Ising model on the triangular lattice, with J₁, J₃, J₄, J₅, J₆ and h

The infinite triangular lattice consists of the integer points (x, y), with metric R² = x² + xy + y². Each site has a spin σ = ±1, and H = Σ J σᵢσⱼ − Σ h σᵢ, counting each pair once, with couplings labelled by symmetry class.

class | R² | example | pairs per site
1 | 1 | (0,0) to (1,0) | 3
3 | 4 | (0,0) to (2,0) | 3
4 | 7 | (0,0) to (2,1) | 6
5 | 9 | (0,0) to (3,0) | 3
6 | 12 | (0,0) to (2,2) | 3

Bound the ground-state energy per site, E₀, for (J₁, J₃, J₄, J₅, J₆, h) = (−3, 1, 1, 1, −1, 1), (−3, 1, 1, −1, 1, 10), (6, 1, −1, 2, −1, 37) and (4, 4, 2, 4, 2, 45).

With spatial averages M = ⟨σ⟩ and C = ⟨σᵢσⱼ⟩, the energy per site is E = 3J₁C₁ + 3J₃C₃ + 6J₄C₄ + 3J₅C₅ + 3J₆C₆ − hM. An inequality that holds in every state of a small cluster can be averaged over all the cluster's symmetry images. That makes it a linear constraint on these moments in any configuration, periodic or not. Below, a, b, c, … are the values on a cluster's sites, in order, and brackets give the classes of their pairs. Each step adds a constraint that the last optimum violates, and minimizes E again. The steps were picked from a wider search, with the final certificate known.

For (−3, 1, 1, 1, −1, 1), E = −M − 9C₁ + 3C₃ + 6C₄ + 3C₅ − 3C₆. Term by term, E ≥ −25 at the moments (M, C₁, C₃, C₄, C₅, C₆) = (1, 1, −1, −1, −1, 1).
On the pair a (0,0), b (2,1) [in class 4], L₁ = ⟨(1−a)(1−b)⟩ = 1 − 2M + C₄ ≥ 0. It was −2 at the last optimum; now linear programming gives E ≥ −24 at (0, 1, −1, −1, −1, 1).
On the straight row a (0,0), b (1,0), c (2,0) [ab, bc in class 1; ac in 3], ⟨(a−b+c)²⟩ = 3 − 4C₁ + 2C₃ ≥ 1, as the sum is odd, so L₂ = 1 − 2C₁ + C₃ ≥ 0. It was −2; now E ≥ −18 at (0, 1, 1, −1, −1, 1).
On (0,0), (1,0), (2,2) [ab in 1; bc in 4; ac in 6], (b+c−a)² ≥ 1 gives L₃ = 1 − C₁ + C₄ − C₆ ≥ 0. It was −2; now E ≥ −12 at (0, 1, 1, −1, −1, −1).
On (0,0), (3,0), (0,3) [all pairs in class 5], (a+b+c)² ≥ 1 gives L₄ = 1 + 3C₅ ≥ 0. It was −2; now E ≥ −10 at (0, 1, 1, −1, −1/3, −1).
On (3,0), (0,1), (1,3) [all pairs in class 4], (a+b+c)² ≥ 1 gives L₅ = 1 + 3C₄ ≥ 0. It was −2; now E ≥ −25/3 at (1/3, 1, 1, −1/3, −1/3, −1/3).
On a (0,0), b (1,0), c (0,1), d (1,1), e (2,2) [ab, ac, bc, bd, cd in 1; ad, de in a further class 2, with R² = 3; be, ce in 4; ae in 6], ⟨(b+c+e−a−d)²⟩ = 5 − 6C₁ + 4C₄ − 2C₆ ≥ 1, so L₆ = 2 − 3C₁ + 2C₄ − C₆ ≥ 0. It was −4/3, but (1/3, 1/3, −1/3, −1/3, −1/3, 1/3) still reaches −25/3.
On a (2,−2), b (−1,0), c (0,0), d (2,0), e (0,2) [bc in 1; ac, ad, cd, ce, de in 3; ab, be in 4; bd in 5; ae in 6], ⟨(a+b+c+2d+e−1)²⟩ = 9 − 12M + 2C₁ + 16C₃ + 4C₄ + 4C₅ + 2C₆ ≥ 1, so L₇ = 4 − 6M + C₁ + 8C₃ + 2C₄ + 2C₅ + C₆ ≥ 0. It was −4/3; now E ≥ −73/9 at (1/9, 1/3, −1/3, −1/3, −1/3, 1/3).
On a (1,0), b (3,0), c (0,1), d (3,1), e (0,3), f (1,3) [ac, bd, ef in 1; ab, ce, df in 3; ad, ae, bc, bf, cf, de in 4; af, be, cd in 5], ⟨(a+b+c+d+e+f−1)²⟩ = 7 − 12M + 6C₁ + 6C₃ + 12C₄ + 6C₅ ≥ 1, so L₈ = 1 − 2M + C₁ + C₃ + 2C₄ + C₅ ≥ 0. It was −2/9; now E ≥ −8 at (0, 1/3, −1/3, −1/3, −1/3, 1/3).
The certificate is E + 8 = (5/2)L₂ + (9/4)L₃ + (5/6)L₄ + (5/12)L₅ + (3/4)L₆ + (1/2)L₈, in which no term is negative. From above, a search of periodic cells suggests σ = −1 only where x − y ≡ 0, 1, 2, 3 mod 8 (8-site cell). Per cell 8 of 24, 16 of 24, 32 of 48, 16 of 24 and 8 of 24 pairs are antiparallel, which matches the optimum, so E₀ = −8.
Relative to the ordering energy (a uniformly random configuration’s energy minus this one’s), 8, the gap went 213%, 200%, 125%, 50%, 25%, 4.2%, 4.2%, 1.4%, 0, and dropping one constraint reopens it to 24% (L₂), 12% (L₃), 21% (L₄), 8.9% (L₅), 4.2% (L₆) or 1.4% (L₈). For general couplings the multipliers are (6J₃ − h)/2 on L₂, (6J₁ + 12J₃ − 18J₆ − 3h)/4 on L₃, (6J₅ − h)/6 on L₄, (6J₁ + 12J₃ + 24J₄ + 6J₆ − 7h)/12 on L₅, (6J₆ + 3h − 6J₁ − 12J₃)/4 on L₆ and h/2 on L₈. Varying h alone, the proof holds for 0 ≤ h ≤ 12/7.

For (−3, 1, 1, −1, 1, 10), E = −10M − 9C₁ + 3C₃ + 6C₄ − 3C₅ + 3C₆. With L₁ to L₈, E ≥ −17 at (1/2, 1, 1, 0, 1, −1).
On (0,0), (3,0), (0,1) [ac in 1; bc in 4; ab in 5], (b+c−a)² ≥ 1 gives L₉ = 1 − C₁ + C₄ − C₅ ≥ 0. It was −1; now E ≥ −16 at (1, 1, 1, 1, 1, −1).
On (0,0), (2,2) [in class 6], L₁₀ = ⟨(1−a)(1−b)⟩ = 1 − 2M + C₆ ≥ 0. It was −2; now E ≥ −34/3 at (1/3, 5/9, 1/9, −1/3, 1/9, −1/3).
On a (1,−1), b (0,0), c (3,0), d (0,1) [ab, bd in 1; ad in 2; ac, cd in 4; bc in 5], ⟨(a−b+c+d−1)²⟩ = 5 − 4M − 4C₁ + 4C₄ − 2C₅ + 2C₂ ≥ 1, so 2 − 2M − 2C₁ + 2C₄ − C₅ + C₂ ≥ 0. On a (1,−2), b (0,0), c (3,0), d (0,1) [bd in 1; ab in 2; ad, cd in 4; bc in 5; ac in 6], ⟨(a−b+c+d−1)²⟩ = 5 − 4M − 2C₁ + 4C₄ − 2C₅ + 2C₆ − 2C₂ ≥ 1, so 2 − 2M − C₁ + 2C₄ − C₅ + C₆ − C₂ ≥ 0. Adding these two cancels C₂ and leaves L₁₁ = 4 − 4M − 3C₁ + 4C₄ − 2C₅ + C₆ ≥ 0. It was −8/9; now E ≥ −182/17 at (11/17, 5/17, −7/17, 5/17, 1, 5/17).
On the centred triangle a (2,−2), b (−2,0), c (0,0), d (0,2) [ac, bc, cd in 3; ab, ad, bd in 6], ⟨(a+b+c+d−1)²⟩ = 5 − 8M + 6C₃ + 6C₆ ≥ 1, so L₁₂ = 2 − 4M + 3C₃ + 3C₆ ≥ 0. It was −16/17; now E ≥ −74/7 at (5/7, 3/7, −1/7, 3/7, 1, 3/7).
On a (0,0), b (1,0), c (2,0), d (0,2) [ab, bc in 1; bd in 2; ac, ad, cd in 3], ⟨(a−b+c+d−1)²⟩ = 5 − 4M − 4C₁ + 6C₃ − 2C₂ ≥ 1, so 2 − 2M − 2C₁ + 3C₃ − C₂ ≥ 0. On a (1,−1), b (0,0), c (3,0), d (0,1) [ab, bd in 1; ad in 2; ac, cd in 4; bc in 5], ⟨(a−b+c+d−1)²⟩ = 5 − 4M − 4C₁ + 4C₄ − 2C₅ + 2C₂ ≥ 1, so 2 − 2M − 2C₁ + 2C₄ − C₅ + C₂ ≥ 0. Adding these two cancels C₂ and leaves L₁₃ = 4 − 4M − 4C₁ + 3C₃ + 2C₄ − C₅ ≥ 0. It was −8/7; now E ≥ −254/25 at (11/25, 13/25, 1/25, −3/25, 1/25, −3/25).
The certificate is E + 254/25 = (9/5)L₂ + (39/25)L₁₀ + (33/25)L₁₁ + (1/25)L₁₂ + (9/25)L₁₃. Take σ = −1 only at (0,−1), (1,−1), (−1,0), (0,0), (1,0), (−1,1), (0,1), with periods (5,0), (0,5) (25-site 5×5 cell). Per cell 18 of 75, 36 of 75, 84 of 150, 36 of 75 and 42 of 75 pairs are antiparallel, which matches the optimum, so E₀ = −254/25.
Relative to the ordering energy, 254/25, the gap went 67%, 57%, 12%, 5.4%, 4.0%, 0, and dropping one constraint reopens it to 14% (L₂), 18% (L₁₀), 12% (L₁₁), 0.74% (L₁₂) or 4.0% (L₁₃). The simpler choice of σ = +1 everywhere has moments (1, 1, 1, 1, 1, 1), so the certificate's nonzero term is L₁₂ = 4, and it lies (1/25)·4 = 4/25 above the lower bound.

For (6, 1, −1, 2, −1, 37), E = −37M + 18C₁ + 3C₃ − 6C₄ + 6C₅ − 3C₆. With L₁ to L₁₃, E ≥ −65 at (1, −1, 1/3, 1, −1/3, 1).
On (0,0), (1,0) [in class 1], L₁₄ = ⟨(1−a)(1−b)⟩ = 1 − 2M + C₁ ≥ 0. It was −2; now E ≥ −31 at (0, −1, −2/3, 1, −1/3, 1).
On a (0,0), b (1,0), c (0,1), d (2,2) [ab, ac, bc in 1; bd, cd in 4; ad in 6], ⟨(a+b+c−d−1)²⟩ = 5 − 4M + 6C₁ − 4C₄ − 2C₆ ≥ 1, so L₁₅ = 2 − 2M + 3C₁ − 2C₄ − C₆ ≥ 0. It was −4; now E ≥ −27 at (1, 1, 1, 1, −1/3, 1).
On (0,0), (3,0) [in class 5], L₁₆ = ⟨(1−a)(1−b)⟩ = 1 − 2M + C₅ ≥ 0. It was −4/3; now E ≥ −181/8 at (13/20, 3/10, −13/40, 43/80, 3/10, 21/40).
On (0,0), (2,0) [in class 3], L₁₇ = ⟨(1−a)(1−b)⟩ = 1 − 2M + C₃ ≥ 0. It was −5/8; now E ≥ −22 at (2/5, −1/5, −1/5, 4/15, −1/5, 1/15).
On a (2,−1), b (0,0), c (1,0), d (2,0), e (3,0), f (0,1), g (2,1), k (0,3), add these lines, whose means follow the arrows:
  a − 4(c + d + f + g) − 5(b + e + k) → −30M
  bc + bf + cd + cf + de + dg + eg → 7C₁
  bd + ce + fg + fk + gk → 5C₃
  bg + ck + dk + ef → 4C₄
  2(be + bk + ek) → 6C₅
  −ak → −C₆
  cg + df − (ab + ae) → 0, in class 2
Over 2⁸ states the least sum is −13, so L₁₈ = 13 − 30M + 7C₁ + 5C₃ + 4C₄ + 6C₅ − C₆ ≥ 0. It was −8/5; now E ≥ −43/2 at (1/2, 0, 0, 1/2, 0, 0).
On a (2,−2), b (0,0), c (1,0), d (2,0), e (0,1), f (1,1), g (−2,2), k (0,2), l (2,2), add:
  a + g + l − 3(b + d + k) − 6(c + e + f) → −24M
  4(ce + cf + ef) + bc + be + cd + df + ek + fk → 18C₁
  bd + bk + dk → 3C₃
  −(ae + af + cg + cl + el + fg) → −6C₄
  bf + ck + de − (ac + eg + fl) → 0, in class 2
Over 2⁹ states the least sum is −13, so L₁₉ = 13 − 24M + 18C₁ + 3C₃ − 6C₄ ≥ 0. It was −2; now E ≥ −21 at (3/5, 1/5, 1/5, 7/15, 1/5, 7/15).
The certificate is E + 21 = (7/2)L₁₄ + (11/4)L₁₅ + (9/2)L₁₆ + L₁₇ + (1/4)L₁₈ + (1/4)L₁₉. Take σ = −1 only where x − y ≡ 0 mod 5 (5-site cell). Per cell 6 of 15, 6 of 15, 8 of 30, 6 of 15 and 4 of 15 pairs are antiparallel, which matches the optimum, so E₀ = −21.
Relative to the ordering energy, 21, the gap went 210%, 48%, 29%, 7.7%, 4.8%, 2.4%, 0, and dropping one constraint reopens it to 2.3% (L₁₄), 8.5% (L₁₅), 13% (L₁₆), 2.1% (L₁₇), 3.2% (L₁₈) or 2.4% (L₁₉). As C₆ = 7/15 − (4/5)L₁₄ − (9/10)L₁₅ + (3/5)L₁₆ − (1/5)L₁₇ − (1/10)L₁₈ + (7/30)L₁₉, any configuration within ε of E₀ has 7/15 − (2/5)ε ≤ C₆ ≤ 7/15 + (14/15)ε.

For (4, 4, 2, 4, 2, 45), E = −45M + 12C₁ + 12C₃ + 12C₄ + 12C₅ + 6C₆. With L₁ to L₁₉, E ≥ −3551/161 at (57/161, −39/161, 47/483, 5/69, −47/161, −47/161).
On a (0,−2), b (1,0), c (2,0), d (−2,2) [bc in 1; ab, bd in 4; ac, ad, cd in 6], ⟨(a+b+c+d−1)²⟩ = 5 − 8M + 2C₁ + 4C₄ + 6C₆ ≥ 1, so L₂₀ = 2 − 4M + C₁ + 2C₄ + 3C₆ ≥ 0. It was −188/483; now E ≥ −3114/143 at (48/143, −101/429, 0, 101/858, −47/143, −94/429).
On a (0,−2), b (0,0), c (1,0), d (2,0), e (−2,2) [bc, cd in 1; ab, bd, be in 3; ac, ce in 4; ad, ae, de in 6], ⟨(a+b+c+d+e−2)²⟩ = 9 − 20M + 4C₁ + 6C₃ + 4C₄ + 6C₆ ≥ 1, so L₂₁ = 4 − 10M + 2C₁ + 3C₃ + 2C₄ + 3C₆ ≥ 0. It was −107/429; now E ≥ −319/15 at (1/3, −11/45, 1/45, 1/9, −1/3, −7/45).
On a (3,−2), b (0,0), c (1,0), d (3,0), e (0,1), f (2,1), g (3,1), k (0,3), l (1,3), add:
  l − 3(c + g + k) − 4(a + b + f) − 7(d + e) → −34M
  3(be + df) + 2(ce + dg) + bc + fg → 12C₁
  3(ad + ef) + 2(cd + ek) + ac + fk → 12C₃
  5de + 2(ab + af + bf) + cg + ck + gk − (dl + el) → 12C₄
  3(ae + bd) + 2(dk + eg) + ag + bk → 12C₅
  cf − fl → 0, in class 2
  bg − bl → 0, in a further class 7, with R² = 13
  ak − al → 0, in a further class 9, with R² = 19
Over 2⁹ states the least sum is −14, so L₂₂ = 7 − 17M + 6C₁ + 6C₃ + 6C₄ + 6C₅ ≥ 0. It was −4/3; now E ≥ −9839/503 at (173/503, −101/503, 133/1509, 117/503, −157/503, −149/503).
On the centred hexagon a (2,−1), b (0,0), c (3,0), d (1,1), e (−1,2), f (2,2), g (0,3) [ab, ac, ad, bd, be, cd, cf, de, df, dg, eg, fg in 2; ae, af, bc, bg, cg, ef in 5; ag, bf, ce in 6], ⟨(a+b+c−d+e+f+g−2)²⟩ = 11 − 20M + 12C₅ + 6C₆ ≥ 1, so L₂₃ = 5 − 10M + 6C₅ + 3C₆ ≥ 0. It was −604/503; now E ≥ −1283/67 at (29/67, −9/67, 49/201, 2/67, −16/201, −13/201).
On the sites of L₂₂, add:
  l − 3(c + g + k) − 4(a + b + d + e + f) → −28M
  2(be + df) + bc + ce + dg + fg → 8C₁
  2(ad + ef) + ac + cd + ek + fk → 8C₃
  2(ab + af + bf + de) + cg + ck + gk − (dl + el) → 9C₄
  2(ae + bd) + ag + bk + dk + eg → 8C₅
  cf − fl → 0, in class 2
  bg − bl → 0, in class 7
  ak − al → 0, in class 9
Over 2⁹ states the least sum is −11, so L₂₄ = 11 − 28M + 8C₁ + 8C₃ + 9C₄ + 8C₅ ≥ 0. It was −41/67; now E ≥ −56449/2977 at (995/2977, −751/2977, 59/687, 345/2977, −1511/8931, −1913/8931).
On a cluster of 9 sites, optimized weights (not listed), checked on all 2⁹ states, give L₂₅ = 18 − 44M + 15C₁ + 12C₃ + 12C₄ + 15C₅ ≥ 0. It was −1806/2977; now E ≥ −18211/967 at (305/967, −85/967, −19/2901, 15/967, −563/2901, −659/2901).
The certificate is E + 18211/967 = (444/967)L₂₀ + (1062/967)L₂₁ + (759/967)L₂₂ + (428/967)L₂₃ + (174/967)L₂₄ + (206/967)L₂₅. Take σ = −1 only where 3x − y ≡ 0, 1, 6, 8, 11, 13 mod 18 (18-site cell). Per cell 32 of 54, 24 of 54, 48 of 108, 30 of 54 and 32 of 54 pairs are antiparallel, and the moments are (1/3, −5/27, 1/9, 1/9, −1/9, −5/27), so −18211/967 ≤ E₀ ≤ −17. The gap, (444/967)·(4/27) + (1062/967)·(8/27) + (759/967)·(8/9) + (428/967)·(4/9) + (174/967)·(32/27) + (206/967)·(14/9) = 1772/967, comes from L₂₀ = 4/27, L₂₁ = 8/27, L₂₂ = 8/9, L₂₃ = 4/9, L₂₄ = 32/27 and L₂₅ = 14/9. The search did not close it.
Relative to the ordering energy, 17, the gap went 30%, 28%, 25%, 15%, 13%, 12%, 11%, and dropping one constraint widens it to 12% (L₂₀), 12% (L₂₁), 12% (L₂₃), 12% (L₂₄) or 12% (L₂₅). Dropping another loses only 0.11% (L₂₂) of that energy. The simpler choice of σ = −1 only where 3x − y ≡ 0, 1, 6, 8 mod 13 (13-site √13×√13 cell) has moments (5/13, −5/39, 11/39, 1/13, −5/39, −5/39), so the certificate's nonzero terms are L₂₀ = 4/39, L₂₁ = 20/39, L₂₂ = 14/13, L₂₄ = 44/39 and L₂₅ = 20/13, and it lies (444/967)·(4/39) + (1062/967)·(20/39) + (759/967)·(14/13) + (174/967)·(44/39) + (206/967)·(20/13) = 24970/12571 above the lower bound.

The searches whose results were kept took 3 s.